Periodic minorants for the fluxonium potential 0.125φ² − 4 cos φ

A Josephson junction shunted by an inductor, at zero flux, has H = 4n² + V in units of its charging energy, with V = 0.125φ² − 4 cos φ. Here n = −i d/dφ, and φ runs over the whole line. Bound the two lowest levels, E₀ and E₁.

Bounds, including those on π² and E₁ − E₀, are rounded outwards (lower ones down, upper ones up). Gaps come from the printed numbers.

Replacing the cosine by −4 leaves an oscillator of frequency √2, so E₀ ≥ −3.30 and E₁ ≥ −1.88. To do better, take a whole number M, put z = cos(φ/M), and keep the first J of the positive terms in φ² = M²[2(1 − z) + (1/3)(1 − z)² + (4/45)(1 − z)³ + …], for |φ| ≤ πM. Neumann cuts at ±πM only lower the levels, so in each parity the lesser of the inner level and the least V outside is a lower bound. With M = 4, V > 15.6 outside, as π² > 9.8, and J = 1 gives V ≥ −32z⁴ + 32z² − 4z inside. The inner problem's lowest even and odd states ψ have the sign of a factor G, so μₜ = ∫zᵗGψ dφ are moments of a positive measure (Handy and Bessis). Write (H − E)Gh(z) = GR, with primes for d/dz. Then ∫GRψ dφ = 0 is their recursion.
For E₀, with G = 1 and μ₀ = 1:
  R = (0.25z² − 0.25)h″ + 0.25zh′ + (−32z⁴ + 32z² − 4z − E)h
  −32μₜ₊₄ + 32μₜ₊₂ − 4μₜ₊₁ + [0.25t² − E]μₜ − 0.25t(t − 1)μₜ₋₂ = 0
  μ₄ = (−E − 4μ₁ + 32μ₂)/32
  μ₅ = (μ₁ − 4Eμ₁ − 16μ₂ + 128μ₃)/128
  μ₆ = (−1 − 2E − 8μ₁ + 66μ₂ − 2Eμ₂ − 8μ₃)/64
At E = −1.47,
  h = z⁸ − 2z⁷ + z⁶ + 0.3z⁴ − 0.26z³ − 0.01z² − 0.044z + 0.04914
  h′ = 8z⁷ − 14z⁶ + 6z⁵ + 1.2z³ − 0.78z² − 0.02z − 0.044
  h″ = 56z⁶ − 84z⁵ + 30z⁴ + 3.6z² − 1.56z − 0.02
  R = −32z¹² + 64z¹¹ − 68z⁹ + 47.87z⁸ − 23.12z⁷ + 6.39z⁶ + 12.888z⁵ − 6.71148z⁴ − 2.3352z³ + 0.82378z² + 0.11776z + 0.0772358
R is positive for −1 < z < 1, with minimum 7.8×10⁻⁵ at z ≈ 0.924. As h > 0 too, the local energy E + R/h exceeds E, and E₀ > −1.47 (Barta).
For E₁, with G = sin(φ/8) and μ₀ = 1:
  R = (0.25z² − 0.25)h″ + (0.5z + 0.25)h′ + (−32z⁴ + 32z² − 4z + 0.0625 − E)h
  −32μₜ₊₄ + 32μₜ₊₂ − 4μₜ₊₁ + [0.0625(2t + 1)² − E]μₜ + 0.25tμₜ₋₁ − 0.25t(t − 1)μₜ₋₂ = 0
  μ₄ = (1 − 16E − 64μ₁ + 512μ₂)/512
  μ₅ = (4 + 9μ₁ − 16Eμ₁ − 64μ₂ + 512μ₃)/512
  μ₆ = (−7 − 16E − 56μ₁ + 537μ₂ − 16Eμ₂ − 64μ₃)/512
At E = 2.1,
  h = z⁸ − 0.7z⁷ − 1.2z⁶ + 0.83z⁵ + 0.86z⁴ − 0.46z³ − 0.347z² + 0.11z + 0.096
  h′ = 8z⁷ − 4.9z⁶ − 7.2z⁵ + 4.15z⁴ + 3.44z³ − 1.38z² − 0.694z + 0.11
  h″ = 56z⁶ − 29.4z⁵ − 36z⁴ + 16.6z³ + 10.32z² − 2.76z − 0.694
  R = −32z¹² + 22.4z¹¹ + 70.4z¹⁰ − 52.96z⁹ − 47.1575z⁸ + 39.70625z⁷ + 9.924z⁶ − 11.596125z⁵ + 0.24925z⁴ + 1.17525z³ − 0.1064875z² − 0.036625z + 0.0054
R is positive for −1 < z < 1, with minimum 7.9×10⁻⁴ at z ≈ 0.173. Also h > 0, so E₁ > 2.1.

The table has the best bounds found for other M and J too, each with an exactly checked h. Diagonalization guides the choice of M, E and the highest moment, and the times leave out the lower orders run first. The gap is from E₀'s lower bound to its best upper bound, which is given below, relative to E₁ − E₀ ≈ 4.27.

M | J | highest moment in either parity | E₀ ≥ | E₁ ≥ | gap | seconds
4 | 1 | 24 | −1.3450 | 2.30 | 4.0×10⁻⁴ | 0.5
4 | 2 | 32 | −1.343358 | 2.78 | 1.9×10⁻⁵ | 0.8
5 | 1 | 32 | −1.3444 | 2.55 | 2.6×10⁻⁴ | 0.8
5 | 3 | 32 | −1.3432791 | 2.913 | 6.5×10⁻⁷ | 1
6 | 4 | 40 | −1.34327646 | 2.92555 | 2.8×10⁻⁸ | 2
7 | 7 | 48 | −1.34327712 | 2.9264698 | 1.8×10⁻⁷ | 4

For M = 5 and J = 3 the potential is (−4608z⁵ + 5740z³ + 135z² − 2100z + 545)/72. Moments up to z⁸, z¹², z¹⁶, z²⁰, z²⁴ and z³² give E₀ ≥ −2.5, −1.61, −1.376, −1.3459, −1.34344 and −1.3432791.

From above, a Gaussian of variance v, and φ times it, have the energies
  1/v + 0.125v − 4 exp(−0.5v)
  3/v + 0.375v − 4(1 − v) exp(−0.5v)

oscillator states of each parity | v | E₀ ≤ | E₁ ≤
1 | 0.8 | −1.331 | 3.52
4 | 0.8 | −1.34277 | 3.28
12 | 1.4 | −1.34327632 | 2.9264731
45 | 1 | −1.34327634 | 2.9264719

So the best bounds put the transition energy E₁ − E₀ in [4.26974614, 4.26974836].